11 repelling beads joined by 14 springs into two beads bridged by strands of 2, 3, 3, 3 and 3 springs

Classical beads a to k move in three dimensions. Each of the springs ab, ae, bc, bg, bi, bk, cd, de, df, dh, dj, fg, hi, jk has the energy r²/2, and each of the 55 pairs of beads adds 1/r², r being their distance. Springs can cross. Enclose the lowest energy E₀.

Bounds are rounded outwards (lower ones down, upper ones up), the best c down, and energies in other dimensions up. Unless stated otherwise, gaps come from the printed bounds.

For any w > 0, 1/r² ≥ m(w) − wr²/2 with m = √(2w), and equality at w = 2/r⁴. Giving each pair a weight w leaves Σ m(w) plus a quadratic form in the positions, with the matrix Ω = L − L(w), where L is the springs' graph Laplacian and L(w) that of the weights. So Ω ⪰ 0 proves E₀ ≥ Σ m(w).

Equal weights. The degrees are 2, 5, 2, 5, 2, 2, 2, 2, 2, 2, 2, and det(λ − L) = λ(λ − 1)³(λ − 3)³(λ² − 8λ + 11)². Its lowest nonzero root, 1, must cover the eigenvalue 11w of L(w), so w = 0.0909 (rounded down) and E₀ ≥ 23.45.

Paths. There are 14, 29, 12 pairs at graph distances D = 1, 2, 3. Try w = c/D⁴. By Cauchy–Schwarz a pair's r² is at most D times the sum of r² along a shortest path, so it loads each spring there by c/D³, shared equally among such paths. The loads, divided by c, are
ab bg bi bk de df dh dj: 1 + 5/8 + 3/27 = 1.7361
bc cd: 1 + 5/8 = 1.625
ae fg hi jk: 1 + 2/8 + 3/27 = 1.3611
Loads up to 1 keep Ω ⪰ 0, so c ≈ 0.5760. The unrounded c gives m ≈ 1.0733, 0.2683, 0.1193 and E₀ ≥ 24.23. Testing Ω directly allows c = 0.702, for 26.75.

Free weights. E is convex in the Gram matrix of the beads, so its minimum in 10 dimensions is easy to find, and its unrounded distances give the best w, here rounded down.
pairs | D | r | w | m | r in 3D
ab bg bi bk de df dh dj | 1 | 1.492 | 0.403 | 0.8978 | 1.51–1.55
ae fg hi jk | 1 | 1.333 | 0.632 | 1.1243 | 1.34–1.38
bc cd | 1 | 1.415 | 0.498 | 0.9980 | 1.38
ac ce cf cg ch ci cj ck | 2 | 2.113 | 0.1 | 0.4472 | 1.60–2.50
ad be bf bh bj dg di dk | 2 | 2.140 | 0.0954 | 0.4368 | 2.16–2.20
ag ai ak ef eh ej fh fj gi gk hj ik | 2 | 2.368 | 0.0635 | 0.3564 | 1.87–2.95
bd | 2 | 1.764 | 0.206 | 0.6419 | 1.77
af ah aj eg ei ek fi fk gh gj hk ij | 3 | 2.718 | 0.0366 | 0.2706 | 2.30–3.25
Ω has the diagonal 0.469, 2.302, 0.204, 2.302, 0.469, 0.469, 0.469, 0.469, 0.469, 0.469, 0.469, and exact elimination finds only the positive pivots 0.469, 1.54, 0.09, 0.07, 0.002, 0.271, 0.002, 0.205, 0.001, 0.006. So E₀ ≥ 28.91. Weights of 14 digits (<0.01 s) give 28.93, and with the best of 150 descents in 3D,
28.93 ≤ E₀ ≤ 29.93.

Relative to the upper bound, the gap is 22% with equal weights, 19% with paths, 11% with the best c and 3.3% with free weights. The relaxed optimum spans 5 dimensions (numerically), with Σx² = 5.61, 5.61, 5.61, 5.11, 1.73 along its principal axes. The trial has Σx² = 11.2, 8.22, 5.29. Of the gap, from unrounded values, 0.1% is the quadratic form Ω, and the tangents lose 99.9%, led by the rows of ag (41.1%), ac (39.2%) and af (17.3%). The best energies found in 1D (57.53) and in 2D (33.60) obey the same bound.